Delsarte–Yudin bounds for 26 particles on a circle with the double-Gaussian potential exp(−4r²) − 0.25 exp(−r²)

N = 26 classical particles lie on the unit circle in ℝ², and r is the chord between two. The energy E sums exp(−4r²) − 0.25 exp(−r²) over all 325 pairs, and E₀ is its minimum. Particles may coincide.

Bounds are rounded outwards (lower ones down, upper ones up). Gaps and the slack on the trial come from the printed bounds.

Write exp(−4r²) − 0.25 exp(−r²) as f(t), with t = x·y = 1 − r²/2. For a pair at the angle θ put P_k(t) = cos kθ. By the addition theorem, each structure factor S_k = 1 + (1/13) Σ_pairs P_k(t) is a sum of squares. For h = Σ c_k P_k,
E = 338 c₀ − 13 h(1) + Σ_pairs (f − h) + 13 Σ_(k≥1) c_k S_k,
so E₀ ≥ 338 c₀ − 13 h(1) if h ≤ f and c₁, c₂, … ≥ 0. Numerically f = 0.0663 + 0.161 P₁ + 0.173 P₂ + 0.144 P₃ + 0.0976 P₄ + 0.0567 P₅ + 0.0292 P₆ + 0.0135 P₇ + 0.00566 P₈ + … No coefficient with 1 ≤ k ≤ 20 is below −10⁻⁵.

Linear programs find h, and interval arithmetic proves h ≤ f. The dual optimum (uncertified) gives a particle w partners at each contact point t, and its first negative S_k shows the least degree worth trying next.
degree | t (w) with w ≥ 0.01 | f(t) | lower bound | next S_k ≤ −0.002 (k ≤ 30) | seconds
1 | 0.538 (25) | −0.074 | −24.2 | S₂ = −9.5 | 0.06
2 | −1 (4.2), 0.612 (20.8) | −0.005, −0.07 | −19.3 | S₃ = −22 | 0.06
3 | −0.714 (12.8), 0.67 (12.2) | −0.008, −0.058 | −10.5 | S₄ = −24 | 0.05
4 | −1 (5.2), −0.322 (10.3), 0.777 (9.6) | −0.005, −0.018, 0.008 | −1.8 | S₅ = −24 | 0.04
5 | −0.868 (8.6), −0.016 (8.5), 0.837 (7.9) | −0.006, −0.032, 0.091 | 5.06 | S₆ = −24 | 0.08
7 | −0.925 (6.5), −0.391 (6.4), 0.364 (6.4), 0.9 (5.7) | −0.005, −0.015, −0.064, 0.245 | 11.16 | S₈ = −23 | 0.07
9 | −0.952 (5.2), −0.593 (5.2), −0.012 (5.1), 0.568 (5.1), 0.93 (4.5) | −0.005, −0.01, −0.033, −0.074, 0.354 | 12.457 | S₁₀ = −23 | 0.05
12 | −1 (2), …, −0.131 (4), 0.339 (3.9), 0.729 (3.8), 0.952 (3.3) | −0.005, …, −0.026, −0.062, −0.031, 0.454 | 12.65533 | S₁₃ = −22 | 0.06
30 | −1 (0.08), …, 0.56 (2.1), 0.745 (2), 0.884 (2), 0.97 (2) | −0.005, …, −0.074, −0.02, 0.197, 0.551 | 12.6609890 | – | 0.03

The best of 300 descents has, numerically, the same distances around every particle. Its pairs lie at t = −1 (×13), −0.971 (×26), −0.885 (×26), −0.749 (×26), −0.568 (×26), −0.355 (×26), −0.121 (×26), 0.121 (×26), 0.355 (×26), 0.568 (×26), 0.749 (×26), 0.885 (×26), 0.971 (×26), where f = −0.004579, −0.004853, −0.005757, −0.007571, −0.01086, −0.01663, −0.02646, −0.04218, −0.06304, −0.07381, −0.01745, 0.2012, 0.5567 (at the unrounded t). Its S_k start 0, 0, 0, 0, 0, 0, 0, 0. Its verified energy gives 12.6609890 ≤ E₀ ≤ 12.6609891. Random positions average 21.549, so the correlation energy (the amount that the upper bound saves) is 8.888. Relative to the correlation energy, the gap is 415% at degree 1, 360% at 2, 261% at 3, 163% at 4, 86% at 5, 17% at 7, 2.3% at 9, 0.064% at 12 and under 0.0001% at 30.

A short certificate is exactly
h = 0.065456 + 0.15979 P₁ + 0.1726 P₂ + 0.14353 P₃ + 0.09715 P₄ + 0.05633 P₅ + 0.02878 P₆ + 0.01311 P₇ + 0.00527 P₈ + 0.0017 P₉,
with h ≤ f proved on 26 subintervals. It has h(1) = 0.743716 against f(1) = 0.75, so E₀ ≥ 12.455. Its slack on the trial is 0.206. From unrounded values, the S_k supply under 0.1% of that. The table shares out the rest, assigning the trial's pairs to the nearest local minimum of f − h.
t | P₁, P₂, P₃, P₄, P₅, P₆, P₇, P₈, P₉ | f | h | pairs | share of slack
−0.951 | −0.951, 0.809, −0.587, 0.308, 0.001, −0.31, 0.589, −0.81, 0.952 | −0.005050 | −0.005056 | 65 | 9.7%
−0.592 | −0.592, −0.299, 0.946, −0.821, 0.026, 0.79, −0.962, 0.348, 0.549 | −0.010352 | −0.010362 | 78 | 16.9%
−0.012 | −0.012, −1, 0.036, 0.999, −0.06, −0.997, 0.084, 0.995, −0.108 | −0.032727 | −0.032728 | 52 | 8.5%
0.568 | 0.568, −0.355, −0.971, −0.748, 0.121, 0.886, 0.885, 0.12, −0.749 | −0.073812 | −0.073813 | 78 | 35.6%
0.93 | 0.93, 0.73, 0.427, 0.065, −0.306, −0.635, −0.874, −0.991, −0.97 | 0.353870 | 0.353865 | 52 | 29.3%

The same h gives E₀ ≥ 0.032728N² − 0.371858N for every N.
N | lower | upper
24 | 9.926 | 10.096
25 | 11.158 | 11.346
26 | 12.455 | 12.6609891
27 | 13.818 | 14.044
28 | 15.246 | 15.492